A random-field ferromagnet on the square-octagon lattice, repeating every 16 sites

The infinite square-octagon lattice consists of the integer points (x, y) with exactly one coordinate divisible by 3, with metric R² = x² + y². Spins σ = ±1 have H = −Σ J σσ′ − Σ η σ, with bonds on the pairs at R² = 1 and those at 2. The couplings have periods (6,0) and (0,6). A cell's sites are a (1,0), b (2,0), c (4,0), d (5,0), e (0,1), f (3,1), g (0,2), h (3,2), i (1,3), j (2,3), k (4,3), l (5,3), m (0,4), n (3,4), o (0,5), p (3,5). Two letters name a bond, which may cross into the next cell. Unless listed, J = 1 and η = 0.

Sample 1: η = −1 on b, f; η = 1 on e; η = −2 on c, j, n; η = 2 on a, h; η = −3 on d, g, k, p; η = 3 on i, o.
Sample 2: η = −1 on g, i; η = 1 on e, f, j, m; η = 2 on d; η = −3 on h, n; η = 3 on l, p.
Sample 3: η = −1 on d; η = 1 on b, p; η = −2 on c; η = 2 on f; η = −3 on k, l; η = 3 on e, j, n.
Sample 4: η = −1 on b, p; η = 1 on d; η = −2 on c; η = 2 on f, j; η = −3 on m; η = 3 on i, o.

Bound each sample's ground-state energy per cell, E₀, over all configurations of the infinite lattice.

Per cell, E = −S + 2W, where S is the sum of the strengths |J| and |η|, and W is that sum over the broken (positive) terms. A path of bonds between opposite fields, written [a…b], must break a bond or an end's field. If such paths are weighted so that those through each term add to at most its strength, their total weight is at most W. Those tried here repeat no letter and have at most 6 terms.

Sample 1 has S = 55. Its shortest candidates have 3 terms ([ab], [de], [do], [eg], [fh], [gi], [hj], [hk], [ij]), and the best weights give W ≥ 7. Breaking ab, do, gi, ij, e, h in every cell (a single letter is a field) would pay for these, but gives [aeg] no break. Allowing up to 4, 5 terms (23, 64 candidates) gives 8, 9.
The certificate puts weight 1 on [ab], [do], [de], [gi], [hk], [hj], [ij], [aeg], [klmo]. So E₀ ≥ −55 + 2·9 = −37.
Setting σ = +1 only on a, i, m, o breaks ab, ae, do, gi, ij, lm, e, h, so W = 9 and E₀ = −37. The shortest paths proved 78% of W. A ground state can break terms with spare strength only at zero density, and here these are ao, bf, bp, cd, cf, cp, fh, gl, im, jn, kn, np, c, d, f, g, i, k, n, o, p.

Sample 2 has S = 44. Its shortest candidates have 3 terms ([eg], [fh], [gl], [hj], [ij], [im], [jn], [np]), and the best weights give W ≥ 5. Breaking fh, im, np, g, j in every cell would pay for these, but gives [egi] no break. Allowing up to 4, 5 terms (17, 39 candidates) gives 6, 7.
The certificate puts weight 1 on [eg], [fh], [jn], [np], [hkl], [igl], [hjim]. So E₀ ≥ −44 + 2·7 = −30.
Setting σ = −1 only on g, h, i, j, k, n breaks eg, fh, gl, im, kl, np, j, so W = 7 and E₀ = −30. The shortest paths proved 71% of W. Strength is spare on ab, ae, ao, bf, bp, cd, cf, cp, de, do, kn, lm, mo, d, l, n, p.

Sample 3 has S = 46. Its shortest candidates have 3 terms ([cf], [cp], [de], [kn]), and the best weights give W ≥ 4. Breaking cf, cp, de, kn in every cell would pay for these, but gives [egl] no break. Allowing up to 4, 5 terms (16, 36 candidates) gives 6, 7.
The certificate puts weight 1 on [cf], [cp], [de], [kn], [egl], [jhk], [jiml]. So E₀ ≥ −46 + 2·7 = −32.
Setting σ = −1 only on k, l breaks gl, hk, kn, lm, c, d, so W = 7 and E₀ = −32. The shortest paths proved 57% of W. Strength is spare on ab, ae, ao, bf, bp, cd, do, fh, gi, jn, kl, mo, np, b, e, f, j, k, l, n.

Sample 4 has S = 42. Its shortest candidates have 3 terms ([bf], [cd], [cf], [im], [mo]), and the best weights give W ≥ 5. Breaking bf, cd, cf, im, mo in every cell would pay for these, but gives [bao] no break. Allowing up to 4, 5 terms (13, 27 candidates) gives 6, 7.
The certificate puts weight 1 on [bf], [cd], [cf], [im], [mo], [jnp], [iglm]. So E₀ ≥ −42 + 2·7 = −28.
Setting σ = +1 on the whole cell breaks b, c, m, p, so W = 7 and E₀ = −28. The shortest paths proved 71% of W. Strength is spare on ab, ae, ao, bp, cp, de, do, eg, fh, hj, hk, ij, kl, kn, i, j, o.

All this took 0.09 s.